Casimir inequalities for a spin-1 Heisenberg strip with two sites, one pentagon and one hexagon per cell

Each cell n ∈ ℤ has spins aₙ and bₙ of length 1 (ħ = 1), and

H = Σₙ [aₙ·bₙ + bₙ·aₙ₊₁ + aₙ·aₙ₊₂].

Bound the ground-state energy per cell, e, in exact rationals by adding angular momenta.

Bounds and percentage ranges are rounded outwards (lower ends down, upper ends up), but a fraction's decimal after ≈ is rounded to the nearest. The gap and percentages come from the printed bounds.

Averaged over n, let x = ⟨aₙ·bₙ + bₙ·aₙ₊₁⟩/2 and y = ⟨aₙ·aₙ₊₂⟩, so that e = 2x + y. A block here is two groups of spins, with one coupling inside each and one between them. The pairs in a group of total length A add up to [A(A + 1) − Σs(s + 1)]/2, and groups of lengths A ≥ B have a scalar product in [−B(A + 1), AB]. A block's lowest level, averaged over its images under the lattice's symmetries, is a linear inequality on the means, and a linear program combines these.

Single bonds give x ≥ −2 and y ≥ −2, so e ≥ −4 − 2 = −6.

Blocks of three spins:
- b₁·(a₁ + a₂) ≥ −1×(2 + 1), so x ≥ −3/2 (the last optimum had −2).
- a₁·(b₁ + a₃) ≥ −1×(2 + 1), so x + y ≥ −3 (was −4).
Then e = x + (x + y) ≥ −3/2 − 3 = −9/2 = −4.5. An optimal point is x = −3/2, y = −3/2.

Blocks of four spins:
- a₃·(a₁ + b₂ + b₃) ≥ −1×(3 + 1), so 2x + y ≥ −4 (was −9/2).
Then e = (2x + y) ≥ −4. An optimal point is x = −4/3, y = −4/3. Such blocks of five or six gain nothing in x and y alone.

Bring in the uncoupled p = ⟨aₙ·aₙ₊₁⟩, which must cancel in the end:
- a₃·(a₁ + b₂ + b₃ + a₅) ≥ −1×(4 + 1), so x + y ≥ −5/2 (was −8/3).
- With a₁ + a₂ of length 0, 1 or 2, 2 b₁·(a₁ + a₂) + a₁·a₂ is at least 0 − 2 = −2, −4 − 1 = −5 or −6 + 1 = −5, so 4x + p ≥ −5.
- With a₁ + a₃ of length 0, 1 or 2, −a₂·(a₁ + a₃) + a₁·a₃ is at least 0 − 2 = −2, −1 − 1 = −2 or −2 + 1 = −1, so y − 2p ≥ −2.
Then e = (6/7)(x + y) + (2/7)(4x + p) + (1/7)(y − 2p) ≥ −15/7 − 10/7 − 2/7 = −27/7 ≈ −3.8571. An optimal point is x = −19/14, y = −8/7, p = 3/7.

Bring in the uncoupled q = ⟨bₙ·bₙ₊₁⟩, r = ⟨aₙ·bₙ₊₁ + bₙ·aₙ₊₂⟩/2 and t = ⟨aₙ·bₙ₊₂ + bₙ·aₙ₊₃⟩/2, which must cancel in the end:
- With a₁ + b₂ + b₃ of length 0, 1, 2 or 3, 3 a₃·(a₁ + b₂ + b₃) + a₁·b₂ + a₁·b₃ + b₂·b₃ is at least 0 − 3 = −3, −6 − 2 = −8, −9 + 0 = −9 or −12 + 3 = −9, so 6x + 3y + q + r + t ≥ −9.
- With a₁ + b₁ of length 0, 1 or 2, −b₂·(a₁ + b₁) + a₁·b₁ is at least 0 − 2 = −2, −1 − 1 = −2 or −2 + 1 = −1, so x − q − r ≥ −2.
- a₁·b₃ ≤ 1×1, so t ≤ 1.
Then e = (1/4)(x + y) + (1/4)(6x + 3y + q + r + t) + (1/4)(x − q − r) − (1/4)t ≥ −5/8 − 9/4 − 1/2 − 1/4 = −29/8 = −3.625. An optimal point is x = −9/8, y = −11/8, p = 5/16, q = 5/16, r = 9/16, t = 1.

All two-group blocks of up to six among nine consecutive spins (ordered a₁, b₁, a₂, …), with 12 unknowns, give e ≥ −3.5304 from 12 inequalities, a separate certificate that is not printed. The uncoupled p, q, r and t were picked with hindsight, by trying subsets of the means in this program's certificate.

From above, take products of blocks in which two groups at full length are coupled to their least total spin. The projection theorem gives the moments, and a bond between blocks has their product. Periods of 1, 2, 3 and 4 cells were searched.
- Single spins, repeated every four cells: point a₁, b₂, a₄ up and b₁, a₂, a₃, b₃, b₄ down. Then x = (−6×1 + 2×1)/8 = −1/2 and y = −1, so e ≤ −2.
- Pairs: nothing lower was found.
- Up to five spins, repeated every four cells: couple b₁ + a₃ (spin 2) with a₁ to total spin 1, pointing up, so that, for example, ⟨a₁·b₁⟩ = −3/2, ⟨bᶻ₁⟩ = 3/4 and ⟨aᶻ₁⟩ = −1/2; couple a₂ + b₃ + b₄ (spin 3) with b₂ + a₄ (spin 2) to total spin 1, pointing down, so that, for example, ⟨a₂·b₂⟩ = −4/3, ⟨aᶻ₂⟩ = −2/3 and ⟨bᶻ₂⟩ = 1/2. Then x = (−3/2 − 3×4/3 − 2×1/2 + 3/8 + 1/3)/8 = −139/192 and y = (−3/2 − 4/3 − 3/8 − 1/3)/4 = −85/96, so e ≤ −7/3 ≈ −2.3333.

Numerically, locally translation-invariant density matrices on 7 spins certify e ≥ −3.424 (1 s for the best cluster tried), and a matrix-product state of bond dimension 32 certifies e ≤ −3.088 (1 s). The gap between the rational bounds −3.5304 (from all two-group blocks) and −7/3 is 1.20, about 39% of |e| ≈ 3.088. By the numerical bounds, the rational lower bound's own error is 8 to 37% of that gap.

The matrix-product state has x = −1.090, y = −0.909, p = 0.209, q = 0.224, r = 0.370 and t = 0.730 (uncertified). Its excess over −29/8, which includes its own error, is the sum of each inequality's slack times its multiplier:

inequality | slack | multiplier | product
x + y ≥ −5/2 | 0.501 | 1/4 | 0.125
6x + 3y + q + r + t ≥ −9 | 1.057 | 1/4 | 0.264
x − q − r ≥ −2 | 0.316 | 1/4 | 0.079
t ≤ 1 | 0.270 | 1/4 | 0.068

These products, from the rounded means, add up to 0.536.

With coupling J on the y bonds, e = 2x + Jy. Keep to coupled pairs. Other blocks then matter too:
- a₃·(a₁ + a₅) ≥ −1×(2 + 1), so y ≥ −3/2.

J | optimal x, y | e ≥
0 to 2 | −3/2, −1 | −3 − J
2 to 4 | −1, −3/2 | −2 − (3/2)J